The best shape of cluster for the Hubbard model on the strained honeycomb lattice at n = 1/3

Spin-½ electrons move on an infinite two-dimensional lattice with sites A and B in each cell. Each cell's bonds, with the far end's cell offset in brackets, are of two types:
  α (zigzag chains): B–A(1,0), B–A(0,1), with t = 1
  β (between chains): A–B, with t = 1.5
Each site has three bonds.

  H = −Σ_bonds t T_ij + Σ_sites U d_i,

with T_ij = Σ_σ (c†_iσ c_jσ + h.c.), n_i = n_i↑ + n_i↓ and d_i = n_i↑ n_i↓. Here U = 8. There are n = 1/3 electrons per site, or 2/3 per cell, and e is the ground-state energy per site.

Which of these clusters of five sites gives the highest lower bound on e? Sites are named by position, so B10 is site B of cell (1,0).
  (a) A01 B01 B10 A11 A20
  (b) A01 B01 A02 B10 A11
  (c) B00 A01 B01 A02 A11
  (d) B00 A01 B01 A10 A11
  (e) A00 B00 A01 B01 A11
  (f) A00 B00 A01 B01 A10
  (g) A01 B01 A10 B10 A11

Bounds are rounded outwards (lower ones down, upper ones up). Gaps come from the printed numbers.

Averaging a ground state over the lattice's symmetries keeps its energy and gives equivalent terms equal means. All sites are equivalent. So if a cluster operator h has the same total coefficient, for each type of term, as one cell of H − μ Σ n_i, then 2e − (2/3)μ = ⟨h⟩, which is at least the lowest level λ of h over all sectors of particle number and Sᶻ. Each bound has its own best μ, and a cluster's means refer to a mixture of the lowest states of h with the right density. A cell has two α bonds and one β bond, so with the sites numbered as listed, equal weights are:
cluster | bonds | shape | weight of a bond (α, β) | of a site
(a) | α 24 34 35, β 12 | path | 2/3, 1 | 2/5
(b) | α 23 25 45, β 12 | tree | 2/3, 1 | 2/5
(c) | α 12 34 35, β 23 | tree | 2/3, 1 | 2/5
(d) | α 12 14 35, β 23 | path | 2/3, 1 | 2/5
(e) | α 23 45, β 12 34 | path | 1, 1/2 | 2/5
(f) | α 23 25, β 12 34 | tree | 1, 1/2 | 2/5
(g) | α 25 45, β 12 34 | path | 1, 1/2 | 2/5

Upper bounds come from trial states. Uncorrelated sites, filled at random so as to minimize just the on-site terms, have energy 0. A Hartree–Fock state (local spins up to 0.17, a net spin of 0.17 per site) gives e ≤ −0.7808. Separate strips holding 8/9 of the bonds, in matrix-product states of bond dimension 120, give e ≤ −0.8146. A gap is the distance from a lower bound to −0.8146, relative to the energy 0.8146 gained over the uncorrelated sites.

Each bound is at its best μ. N lists the particle numbers in one optimal mixture, with uncertified probabilities.
cluster | equal weights | optimized weights | gap | N | seconds
(a) | −1.1923 | −1.0822 | 33% | 1 (0.33), 2 (0.67) | 0.2
(b) | −1.2555 | −1.0678 | 31% | 1 (0.33), 2 (0.67) | 0.2
(c) | −1.3036 | −1.0617 | 30% | 1 (0.33), 2 (0.67) | 0.1
(d) | −1.2424 | −1.0724 | 32% | 1 (0.33), 2 (0.67) | 0.2
(e) | −1.1380 | −1.0715 | 32% | 1 (0.33), 2 (0.67) | 0.2
(f) | −1.2076 | −1.0610 | 30% | 1 (0.33), 2 (0.67) | 0.2
(g) | −1.1696 | −1.0723 | 32% | 1 (0.33), 2 (0.67) | 0.1

Cluster (f) is best after optimization, while with equal weights (e) is best. Reweighting helps (c) most, by 0.2419.

The weights of (a), at μ = −2.74, round to
  h = −0.91 T_24 − 0.79 T_34 − 0.3 T_35 − 1.5 T_12 + 1.67 d_1 + 4.66 d_2 + 3.43 d_3 + 5.62 d_4 + 0.62 d_5 + 1.28 n_1 + 2.01 n_2 + 0.77 n_3 + 1.18 n_4 + 0.24 n_5.
With 0, 1, 2, … electrons the lowest levels are about 0.00, −0.339, −0.337, −0.02, 0.66, 1.85, 3.49, 7.66, 12.14, 19.00, 26.96. The proved minimum gives e ≥ [−0.3387 − 2.74 × 2/3]/2 ≥ −1.0827. A separate certificate, not shown, has less rounded coefficients, and its own minimum over all particle numbers gives −1.0822.

For (f), at μ = −2.63, h is the sum over rows of the coefficient times the average of the operators.
operators | equal share | mean at equal shares (uncertified) | optimized coefficient, rounded
T_ij on α bonds, total −2:
  T_23 | 1/2 | 0.95 | −1.25
  T_25 | 1/2 | 0.80 | −0.75
T_ij on β bonds, total −1.5:
  T_12 | 1/2 | 0.64 | −0.84
  T_34 | 1/2 | 0.51 | −0.66
d_i, total 16:
  d_1 | 1/5 | 0.002 | 1.81
  d_2 | 1/5 | 0.04 | 6.95
  d_3 | 1/5 | 0.01 | 4.39
  d_4 | 1/5 | 0.0007 | 1.16
  d_5 | 1/5 | 0.005 | 1.69
n_i, total 5.26:
  n_1 | 1/5 | 0.18 | 0.61
  n_2 | 1/5 | 0.60 | 2.15
  n_3 | 1/5 | 0.44 | 1.45
  n_4 | 1/5 | 0.16 | 0.52
  n_5 | 1/5 | 0.29 | 0.53
The levels are about 0.00, −0.370, −0.368, 0.11, 0.95, 2.33, 4.45, 6.94, 10.22, 16.84, 26.52. The proved minimum gives e ≥ [−0.3699 − 2.63 × 2/3]/2 ≥ −1.0617. A separate certificate with less rounded coefficients gives −1.0610. Equal weights let ⟨n_2⟩ exceed ⟨n_4⟩ by 0.44, and the optimum brings both to about 0.33.

The gap 0.2464 of (f) splits among the terms of H by the difference of their uncertified means:
term | coefficient per site | mean in the bound | in the best trial state | part of the gap
T_ij on α bonds | −1 | 0.632 | 0.411 | 0.221
T_ij on β bonds | −0.75 | 0.637 | 0.582 | 0.041
d_i | 8 | 0.006 | 0.004 | −0.016

Two shapes can share H, each adding its own λ. Pairing (f) with (a), (b), (c), (d), (e) or (g) gains nothing at this precision.

Result: −1.0610 ≤ e ≤ −0.8146, a gap of 30%. The lower bound comes from the separate certificate for cluster (f). The best mean-field energy found, −0.7808, is too high by 0.0338 to 0.2802.

With U tripled, the optimized bounds become (a) −1.0570, (b) −1.0300, (c) −1.0178, (d) −1.0397, (e) −1.0380, (f) −1.0161 and (g) −1.0397, so the lead is unchanged.